An acceptor in a cubic valence band without spin–orbit coupling

The Luttinger parameters are γ₁ = 1, γ₂ = 0.05 and γ₃ = 0.3. With spin-1 matrices J, in effective atomic units, H = 0.6p² − 0.15Σ_a p_a²J_a² − 0.9Σ_(a<b) p_ap_b(J_aJ_b + J_bJ_a) − 1/r. Enclose E, the lowest level with F_z = L_z + J_z ≡ 1 mod 4 and odd parity, in the 3D continuum.

Bounds, including intermediate ones, are rounded outwards (lower ones down, upper ones up); even an exact value may get a small safety margin. Gaps and percentages come from the printed numbers.

The bands' inverse masses are 0.9 and 1.2 along [001], and 0.4 and 2.2 along [111]. The kinetic energy is ½p·Gp for a 9×9 matrix G, whose symmetric choice has eigenvalues 0 (×3), 0.3 (×2), 1.8 (×3) and 3. The momenta commute, so 0.15iε_abc J_c can be added to G_ab for free, which makes them 0.15 (×5), 1.65 (×3) and 3.3.

The kinetic energy is at least 0.0745p², and the sector's lowest Coulomb level has n = 2, so E ≥ −1/(2·0.149·2²) ≥ −0.8390. From above, the trial function r e^(−λr) with nℓ, m, spin = 2p, 0, 1 has ⟨H⟩ = 0.48λ² − 0.5λ, and λ = 0.52 gives E ≤ −0.1302.

To prove E ≥ ε, show that H − ε has no negative eigenvalue. For a share t of the kinetic energy, write H − ε = [t(p² + λ²)/2 − 1/r] + W. The bracket is diagonal in the Sturmians, which are Coulomb functions with the common exponent λ and ⟨1/r⟩ = 1. Its entries are tλn − 1, with n = radial nodes + ℓ + 1, so only the first few are negative. W is a sum of squares ‖Xψ‖². Projecting each Xψ on a few Sturmians can only lower it, and leaves a finite matrix (Bazley–Fox).

Now every square is projected on n ≤ N + 1 and ℓ ≤ max ℓ + 1. The upper bound is Rayleigh–Ritz's on n ≤ N, with its own λ, and both are checked in interval arithmetic.
N | max ℓ | functions | λ | t | lower | upper | gap/binding | seconds, given λ
2 | 1 | 2 | 2.4 | 0.148 | −0.44 | −0.208 | 0.79 | 0.2
3 | 2 | 4 | 2.4 | 0.14 | −0.44 | −0.208 | 0.79 | 0.2
4 | 3 | 11 | 2.4 | 0.12 | −0.346 | −0.259 | 0.30 | 0.1
6 | 5 | 33 | 2 | 0.14 | −0.306 | −0.285 | 0.071 | 0.2
8 | 6 | 63 | 2 | 0.14 | −0.3021 | −0.2868 | 0.052 | 0.2
11 | 7 | 152 | 2 | 0.14 | −0.2970 | −0.2928 | 0.014 | 0.3
15 | 8 | 256 | 2 | 0.14 | −0.2967 | −0.2929 | 0.013 | 0.5
21 | 9 | 580 | 2 | 0.14 | −0.29549 | −0.29462 | 0.0030 | 2
24 | 10 | 700 | 2 | 0.14 | −0.29547 | −0.29462 | 0.0029 | 3
The binding energy obeys 0.29462 ≤ −E ≤ 0.29547, and relative gaps use its lower end. The earlier lower bound falls short of the best upper one by 185% (G's least eigenvalue).

At N = 15 and ε = −0.2967, W = ½p·(G − 0.14)p + 0.0167.

Keeping only the lowest angular momenta, at N = 15 and the same λ, with t searched afresh:
max ℓ | its weight in ψ at N = 24 (uncertified) | lower | upper
1 | 0.7766 | −0.54 | −0.208
3 | 0.1788 | −0.340 | −0.260
5 | 0.0364 | −0.3018 | −0.2873

The best Ritz function's moments (uncertified), with the first trial's in brackets, are ⟨1/r⟩ ≈ 0.589 (0.260), ⟨r⟩ ≈ 2.22 (4.81), ⟨p²⟩ ≈ 1.92 (0.270), ⟨J_z⟩ ≈ 0.329 (1.00) and ⟨J_z²⟩ ≈ 0.504 (1.00).

Other levels, bounded the same way:
sector | level | lower | upper | level − E ≥ | ≤
F_z ≡ 1 mod 4, even | 1 | −0.8191 | −0.8162 | −0.5245 | −0.5207
F_z ≡ 0 mod 4, even | 1 | −0.8191 | −0.8162 | −0.5245 | −0.5207
F_z ≡ 0 mod 4, odd | 1 | −0.3258 | −0.3212 | −0.0312 | −0.0257

Varying a factor on γ₂ and γ₃:
factor | binding at least | at most
0.3 | 0.14379 | 0.14380
0.6 | 0.17538 | 0.17540
0.9 | 0.24450 | 0.24462
1 | 0.29462 | 0.29547